Which empty orbitals to use in a restricted T2′ condition: alane, in cc-pVDZ

Alane (AlH₃, SMILES [AlH3]). Its nuclei are fixed at these points, in Å:
Al 0 0 0
H2 0 0 1.553
H3 1.345 0 −0.776
H4 −1.345 0 −0.776
We keep 6 electrons in 28 localized RHF/cc-pVDZ orbitals, and freeze 10 core electrons. Filled in Hartree–Fock: 1 = σ(Al–H2), 2 = σ(Al–H3), 3 = σ(Al–H4). Empty: 4 = py(Al), 5 = σ*(Al–H2), 6 = σ*(Al–H3), 7 = σ*(Al–H4). Outer (empty, and beyond the valence shells): 8–16 = s, px, py, pz, dxy, dyz, dz², dxz, dx²−y² on Al; 17–20 = s, px, py, pz on H2; 21–24 = s, px, py, pz on H3; 25–28 = s, px, py, pz on H4.

H is the Hamiltonian in these orbitals, defined by its integrals rounded to doubles, and E₀ is its lowest singlet energy, in this finite basis and not the continuum. Energies are in millihartree, measured from the Hartree–Fock energy, rounded to −243.63085 hartree. Hartree–Fock means the solution that our iterations reach, which need not be the lowest. Bounds are proved, rounding errors included, and other numbers are only computed. The bounds are rounded outwards, and the windows between them come from the printed numbers. A solve can stop short of its optimum, usually by under 0.1 millihartree, so two solves of the same program can differ slightly.

A lower bound L comes from a semidefinite program that writes H − L as a sum of squares, plus terms that vanish at this electron number and spin. The P, Q and G conditions supply the squares O†O in which O is a sum of terms a_p a_q (P), of terms a†_p a†_q (Q), or of terms a†_p a_q and a constant (G). The T2′ condition supplies (C + u)†(C + u) + (C + v)(C + v)†, whose three-body parts cancel. Here C is a sum of cubic terms a†_p a_q a_r, and u and v are sums of single annihilators. We use the doublet part of T2′, in which C has spin ½ and is a sum of terms E_pq a_r, where E_pq = a†_p↑ a_q↑ + a†_p↓ a_q↓. The dual program minimizes the energy over one- and two-electron density matrices that give the vanishing terms a zero mean and no allowed square a negative one. No real state need have these relaxed density matrices. A square's mean is a quadratic form in its coefficients, so each condition says that this form's matrix has no negative eigenvalue. To write it, we normal-order the terms with respect to Hartree–Fock, and count distinct products of spin-orbital operators as orthonormal.

An upper bound comes from a trial state, for which we try two or more choices of orbitals and starting point, suggested by a rough solve with T2′, and keep the most promising. Apart from the bound, we compute the state's second-order perturbation correction, from a random sample of its terms if there are too many to sum.

A selected-CI trial state of about 1 million determinants in natural orbitals gives E₀ ≤ −102.51, and second-order perturbation theory would lower its energy by less than 0.01. P, Q and G give E₀ ≥ −110.09, so the window between the bounds is 7.58 wide.

The whole T2′ matrix has rows for 28³ = 21952 index triples pqr. To keep it small, we allow only the triples with at least two indices among the 3 occupied orbitals and k of the 25 empty ones, with any u and v. Rotating the empty orbitals among themselves changes neither E₀ nor the bound from P, Q and G, but it does change this restricted bound. So we compare several ways to choose and order them. For each we list the first few by their main components, with their Fock energies and their occupations in the trial state, which has 0.132 electrons in all the empty orbitals. Then for each k we give the share of those electrons that the k orbitals hold, from their unrounded occupations, and the lowest and fifth-lowest eigenvalues of the restricted matrix at the relaxed density matrices of P, Q and G. These are in thousandths. A negative eigenvalue is a violation, and any above −0.05 is shown as 0.

Canonical orbitals diagonalize the spin-averaged Fock matrix, lowest first.
number | main components | Fock energy | occupation
1 | 0.96 py(Al) + 0.26 outer py(Al) | 35 | 0.008
2 | 0.61 σ*(Al–H2) + 0.59 outer pz(Al) − 0.31 σ*(Al–H3) | 153 | 0.009
3 | 0.59 outer px(Al) − 0.53 σ*(Al–H4) + 0.53 σ*(Al–H3) | 153 | 0.009
4 | 0.52 outer s(Al) + 0.45 σ*(Al–H2) + 0.44 σ*(Al–H3) | 172 | 0.016
5 | 0.81 outer s(Al) | 275 | 0.007
6 | 0.75 outer pz(Al) − 0.35 σ*(Al–H2) + 0.33 outer s(H2) | 360 | 0.009
Restricted to the first k of these:
k | triples | share of the electrons | lowest eigenvalue | fifth | E₀ ≥ | gain
3 | 2592 | 19% | −7.0 | −4.0 | −106.00 | 4.09
5 | 4352 | 36% | −8.9 | −5.9 | −105.08 | 5.01
8 | 7502 | 52% | −10.7 | −6.9 | −104.45 | 5.64
12 | 12150 | 66% | −12.1 | −7.8 | −103.72 | 6.37
14 | 14450 | 78% | −13.1 | −8.8 | −103.43 | 6.66

Localized orbitals are those listed above, valence before outer, and then by falling occupation in the trial state.
number | main components | Fock energy | occupation
1 | σ*(Al–H2) | 388 | 0.021
2 | σ*(Al–H3) | 388 | 0.021
3 | σ*(Al–H4) | 388 | 0.021
4 | py(Al) | 59 | 0.010
5 | outer dxy(Al) | 473 | 0.005
6 | outer dyz(Al) | 473 | 0.005
Restricted to the first k of these:
k | triples | share of the electrons | lowest eigenvalue | fifth | E₀ ≥ | gain
3 | 2592 | 47% | −7.6 | −6.9 | −105.71 | 4.38
5 | 4352 | 58% | −10.4 | −7.4 | −104.74 | 5.35
8 | 7502 | 66% | −11.2 | −7.9 | −104.13 | 5.96
12 | 12150 | 76% | −12.3 | −8.5 | −103.60 | 6.49
14 | 14450 | 80% | −12.7 | −8.6 | −103.36 | 6.73

Exchange orbitals diagonalize the exchange operator of the occupied orbitals that aren't frozen, largest first.
number | main components | Fock energy | occupation
1 | 0.53 σ*(Al–H3) + 0.53 σ*(Al–H4) + 0.53 σ*(Al–H2) | 585 | 0.026
2 | 0.70 σ*(Al–H2) − 0.35 σ*(Al–H3) − 0.35 σ*(Al–H4) | 813 | 0.016
3 | 0.60 σ*(Al–H4) − 0.60 σ*(Al–H3) − 0.30 outer px(H2) | 813 | 0.016
4 | 0.51 py(Al) + 0.49 outer py(H3) + 0.49 outer py(H4) | 1160 | 0.008
5 | 0.65 outer py(H4) − 0.65 outer py(H3) − 0.39 outer dxy(Al) | 1270 | 0.006
6 | 0.75 outer py(H2) + 0.39 outer dyz(Al) − 0.38 outer py(H3) | 1271 | 0.006
Restricted to the first k of these:
k | triples | share of the electrons | lowest eigenvalue | fifth | E₀ ≥ | gain
3 | 2592 | 44% | −7.4 | −6.7 | −105.79 | 4.30
5 | 4352 | 54% | −9.0 | −7.1 | −105.02 | 5.07
8 | 7502 | 68% | −10.7 | −8.4 | −104.04 | 6.05
12 | 12150 | 82% | −11.6 | −8.9 | −103.21 | 6.88
14 | 14450 | 85% | −11.9 | −9.1 | −103.16 | 6.93

Relaxed natural orbitals diagonalize the relaxed density matrix of P, Q and G, most occupied first.
number | main components | Fock energy | occupation
1 | 0.57 σ*(Al–H3) + 0.57 σ*(Al–H4) + 0.57 σ*(Al–H2) | 397 | 0.028
2 | 0.78 σ*(Al–H2) − 0.40 σ*(Al–H3) − 0.39 σ*(Al–H4) | 389 | 0.018
3 | 0.68 σ*(Al–H4) − 0.68 σ*(Al–H3) | 389 | 0.018
4 | 0.94 py(Al) | 183 | 0.012
5 | 0.43 outer px(Al) − 0.41 outer pz(Al) + 0.40 outer s(H3) | 565 | 0.008
6 | 0.43 outer pz(Al) + 0.41 outer px(Al) − 0.39 outer s(H4) | 565 | 0.008
Restricted to the first k of these:
k | triples | share of the electrons | lowest eigenvalue | fifth | E₀ ≥ | gain
3 | 2592 | 48% | −7.7 | −6.9 | −105.68 | 4.41
5 | 4352 | 63% | −11.3 | −8.1 | −104.60 | 5.49
8 | 7502 | 80% | −13.1 | −9.0 | −103.77 | 6.32
12 | 12150 | 95% | −14.1 | −9.4 | −103.05 | 7.04
14 | 14450 | 97% | −14.4 | −9.4 | −102.95 | 7.14

Excess orbitals diagonalize the relaxed density matrix of P, Q and G minus the trial state's, largest first.
number | main components | Fock energy | occupation
1 | 0.73 σ*(Al–H2) − 0.38 σ*(Al–H3) − 0.36 σ*(Al–H4) | 292 | 0.016
2 | 0.64 σ*(Al–H4) − 0.63 σ*(Al–H3) − 0.38 outer dxz(Al) | 292 | 0.016
3 | 0.58 σ*(Al–H2) + 0.57 σ*(Al–H4) + 0.57 σ*(Al–H3) | 322 | 0.027
4 | 0.98 py(Al) | 105 | 0.011
5 | 0.76 outer dyz(Al) − 0.57 outer dxy(Al) | 415 | 0.006
6 | 0.76 outer dxy(Al) + 0.57 outer dyz(Al) − 0.25 outer py(H4) | 415 | 0.006
Restricted to the first k of these:
k | triples | share of the electrons | lowest eigenvalue | fifth | E₀ ≥ | gain
3 | 2592 | 45% | −7.6 | −6.8 | −105.69 | 4.40
5 | 4352 | 58% | −10.6 | −7.5 | −104.70 | 5.39
8 | 7502 | 74% | −12.6 | −8.7 | −103.80 | 6.29
12 | 12150 | 81% | −13.3 | −8.9 | −103.48 | 6.61
14 | 14450 | 81% | −13.4 | −8.9 | −103.44 | 6.65

All triples give E₀ ≥ −102.69, a window of 0.18, which is a gain of 7.40. As shares of that gain:
k | share of the triples | best orbitals | worst
3 | 12% | relaxed natural, 60% | canonical, 55%
5 | 20% | relaxed natural, 74% | canonical, 68%
8 | 34% | relaxed natural, 85% | canonical, 76%
12 | 55% | relaxed natural, 95% | canonical, 86%
14 | 66% | relaxed natural, 96% | excess, 90%